Casimir bounds for a Heisenberg magnet on a graph of nine sites and 16 bonds

Site i has spin sᵢ and spin vector Sᵢ (ħ = 1). Enclose the lowest eigenvalue E₀ of
  (a) H = 3S₁·S₂ + 3S₁·S₃ + S₂·S₃ + 2S₂·S₄ + S₂·S₅ + 3S₃·S₅ + 3S₃·S₆ + S₃·S₇ + S₄·S₅ + 3S₄·S₈ + S₅·S₇ + 2S₅·S₈ + S₅·S₉ + 3S₆·S₇ + 2S₇·S₉ + 3S₈·S₉, with all spins 1/2
  (b) H = S₁·S₂ + 2S₁·S₃ + S₂·S₃ + 3S₂·S₄ + S₂·S₅ + 2S₃·S₅ + 2S₃·S₆ + S₃·S₇ + 2S₄·S₅ + S₄·S₈ + S₅·S₇ + 3S₅·S₈ + 2S₅·S₉ + S₆·S₇ + 3S₇·S₉ + S₈·S₉, with spin 1/2 on sites 1, 2, 5, 6, 7 and 8; 5/2 on sites 3, 4 and 9

Bounds are rounded outwards (lower ones down, upper ones up). Percentages come from the rounded numbers as printed.

(a) Giving each term its own lowest eigenvalue, E₀ ≥ −99/4. Larger blocks can do better, and the addition of angular momenta solves some of them.

If the spins of two groups of sites add up to p ≥ q, the scalar product of their spin vectors is at least −q(p + 1). Allowing stars (a site with some of its neighbours), write H as the sum of the left sides in
  S₁·(S₂ + S₃) ≥ −(1/2)·2 = −1
  2S₂·(S₁ + S₄) ≥ −2·(1/2)·2 = −2
  S₃·(S₁ + S₅ + S₆) ≥ −(1/2)·(5/2) = −5/4
  S₃·(S₁ + S₂ + S₅ + S₆ + S₇) ≥ −(1/2)·(7/2) = −7/4
  S₅·(S₂ + S₃ + S₄ + S₇ + S₈ + S₉) ≥ −(1/2)·4 = −2
  S₆·(S₃ + S₇) ≥ −1
  2S₇·(S₆ + S₉) ≥ −2
  2S₈·(S₄ + S₉) ≥ −2
  S₈·(S₄ + S₅ + S₉) ≥ −5/4
The shared terms add up: 1 + 2 = 3 for S₁·S₂, S₆·S₇; 1 + 1 + 1 = 3 for S₁·S₃, S₃·S₅, S₃·S₆; 1 + 1 = 2 for S₅·S₈; 2 + 1 = 3 for S₄·S₈, S₈·S₉. So E₀ ≥ −57/4 = −14.25.

Over all pairs of a group with total spin S, Σ Sᵢ·Sⱼ = [S(S+1) − Σ sᵢ(sᵢ+1)]/2. Allowing fully connected groups, write H as the sum of the left sides in
  S₃·S₅ ≥ −(1/2)·(3/2) = −3/4
  S₂·(S₁ + S₄) ≥ −1
  S₂·(S₁ + S₄ + S₅) ≥ −5/4
  2S₃·(S₁ + S₅ + S₆) ≥ −2·(1/2)·(5/2) = −5/2
  S₇·(S₆ + S₉) ≥ −1
  S₇·(S₅ + S₆ + S₉) ≥ −5/4
  2S₈·(S₄ + S₉) ≥ −2
  S₁·S₂ + S₁·S₃ + S₂·S₃ ≥ (3/4 − 3·(3/4))/2 = −3/4
  S₃·S₆ + S₃·S₇ + S₆·S₇ ≥ −3/4
  S₄·S₅ + S₄·S₈ + S₅·S₈ ≥ −3/4
  S₅·S₈ + S₅·S₉ + S₈·S₉ ≥ −3/4
Here 1 + 2 = 3 for S₃·S₅; 1 + 1 + 1 = 3 for S₁·S₂, S₆·S₇; 1 + 1 = 2 for S₂·S₄, S₇·S₉, S₅·S₈; 2 + 1 = 3 for S₁·S₃, S₃·S₆, S₄·S₈, S₈·S₉. So E₀ ≥ −51/4 = −12.75. Allowing bipartite blocks (two groups with every bond between them) gains nothing.

For an upper bound, take 3a − 3b − 2c − 2d, where a = (1,2)(3,5)(4,8)(6,7), b = (1,2)(3,5)(6,7)(8,9), c = (1,2)(3,6)(5,8)(7,9), d = (1,3)(2,5)(6,7)(8,9) are products of singlets (↑↓ − ↓↑)/√2, with the free spin up. Between two of them, Sᵢ·Sⱼ is −3/4 or 3/4 times the overlap if their bonds link i to j in an odd or even number of steps, and otherwise 0. So
  ⟨a|H|a⟩ = (3/4)(−3 − 3 − 3 − 3) = −9
  ⟨a|b⟩ = −1/2, ⟨a|H|b⟩ = (−3/8)(−3 − 3 − 3 − 3 − 3) = 45/8
  ⟨a|c⟩ = −1/8, ⟨a|H|c⟩ = (−3/32)(−3 − 3 − 3 + 1 + 1 − 3 − 1 − 2 + 1 − 3 − 2 − 3) = 15/8
  ⟨a|d⟩ = −1/4, ⟨a|H|d⟩ = (−3/16)(−3 − 3 + 1 − 1 − 3 − 3 − 3 − 3) = 27/8
  ⟨b|H|b⟩ = (3/4)(−3 − 3 − 3 − 3) = −9
  ⟨b|c⟩ = 1/4, ⟨b|H|c⟩ = (3/16)(−3 − 3 − 3 + 1 − 1 − 2 + 1 − 3 − 2 − 3) = −27/8
  ⟨b|d⟩ = 1/2, ⟨b|H|d⟩ = (3/8)(−3 − 3 + 1 − 1 − 3 − 3 − 3) = −45/8
  ⟨c|H|c⟩ = (3/4)(−3 − 3 − 2 − 2) = −15/2
  ⟨c|d⟩ = 1/8, ⟨c|H|d⟩ = (3/32)(−3 − 3 + 1 − 1 − 3 − 3 + 1 − 1 − 2 + 1 − 3 − 2 − 3) = −63/32
  ⟨d|H|d⟩ = (3/4)(−3 − 1 − 3 − 3) = −15/2
and ⟨H⟩ = [9·(−9) − 18·(45/8) − 12·(15/8) − 12·(27/8) + 9·(−9) + 12·(−27/8) + 12·(−45/8) + 4·(−15/2) + 8·(−63/32) + 4·(−15/2)]/[9 − 18·(−1/2) − 12·(−1/8) − 12·(−1/4) + 9 + 12·(1/4) + 12·(1/2) + 4 + 8·(1/8) + 4] = −340/33 ≤ −10.3030.

Hence −12.75 ≤ E₀ ≤ −10.3030, a gap of 24% of the trial energy's depth below the spectrum's mean (at 0). Numerically (uncertified) E₀ ≈ −11.1559, so the lower bound has 65% of the slack.

(b) Term by term, E₀ ≥ −161/4.

Allowing stars, write H as the sum of the left sides in
  2S₂·S₄ ≥ −2·(1/2)·(7/2) = −7/2
  2S₇·S₉ ≥ −7/2
  S₂·(S₁ + S₃ + S₄) ≥ −(1/2)·(13/2) = −13/4
  2S₃·(S₁ + S₆) ≥ −2·1·(7/2) = −7
  S₅·(S₃ + S₄ + S₈ + S₉) ≥ −(1/2)·9 = −9/2
  S₅·(S₂ + S₃ + S₄ + S₇ + S₈ + S₉) ≥ −(1/2)·10 = −5
  S₇·(S₃ + S₆ + S₉) ≥ −13/4
  S₈·(S₄ + S₅ + S₉) ≥ −13/4
Here 2 + 1 = 3 for S₂·S₄, S₇·S₉; 1 + 1 = 2 for S₃·S₅, S₄·S₅, S₅·S₉; 1 + 1 + 1 = 3 for S₅·S₈. So E₀ ≥ −133/4 = −33.25. Allowing fully connected groups gains nothing. Allowing bipartite blocks gains nothing.

For an upper bound, take the state with
  S₃ and S₁ + S₆ (spin 1) coupled to spin 3/2 up, with scalar product −7/2 and ⟨S₁ᶻ⟩ = ⟨S₆ᶻ⟩ = −3/10, ⟨S₃ᶻ⟩ = 21/10
  S₄ and S₂ coupled to spin 2 up, with scalar product −7/4 and ⟨S₂ᶻ⟩ = −1/3, ⟨S₄ᶻ⟩ = 7/3
  S₉ and S₇ + S₈ (spin 1) coupled to spin 3/2 up, with scalar product −7/2 and ⟨S₇ᶻ⟩ = ⟨S₈ᶻ⟩ = −3/10, ⟨S₉ᶻ⟩ = 21/10
  S₅ᶻ = −1/2
In a group of sites at its largest spin p, Sᵢ acts as sᵢ/p times the group's spin, and an inner bond gives sᵢsⱼ. The moments follow from a rule: if spins p and q are coupled to total spin S with Sᶻ = S, the first has the mean z component [S(S+1) + p(p+1) − q(q+1)]/(2S + 2). A bond between separate factors of the state gives ⟨Sᵢᶻ⟩⟨Sⱼᶻ⟩. This gives ⟨H⟩ = (−3/10)·(−1/3) + 2·(−7/4) + (−1/3)·(21/10) + 3·(−7/4) + (−1/3)·(−1/2) + 2·(21/10)·(−1/2) + 2·(−7/4) + (21/10)·(−3/10) + 2·(7/3)·(−1/2) + (7/3)·(−3/10) + (−1/2)·(−3/10) + 3·(−1/2)·(−3/10) + 2·(−1/2)·(21/10) + (−3/10)·(−3/10) + 3·(−7/4) − 7/4 = −8057/300 ≤ −26.8566.

Hence −33.25 ≤ E₀ ≤ −26.8566, a gap of 24% of the trial energy's depth below the spectrum's mean (at 0). Numerically E₀ ≈ −28.9431, so the lower bound has 67% of the slack.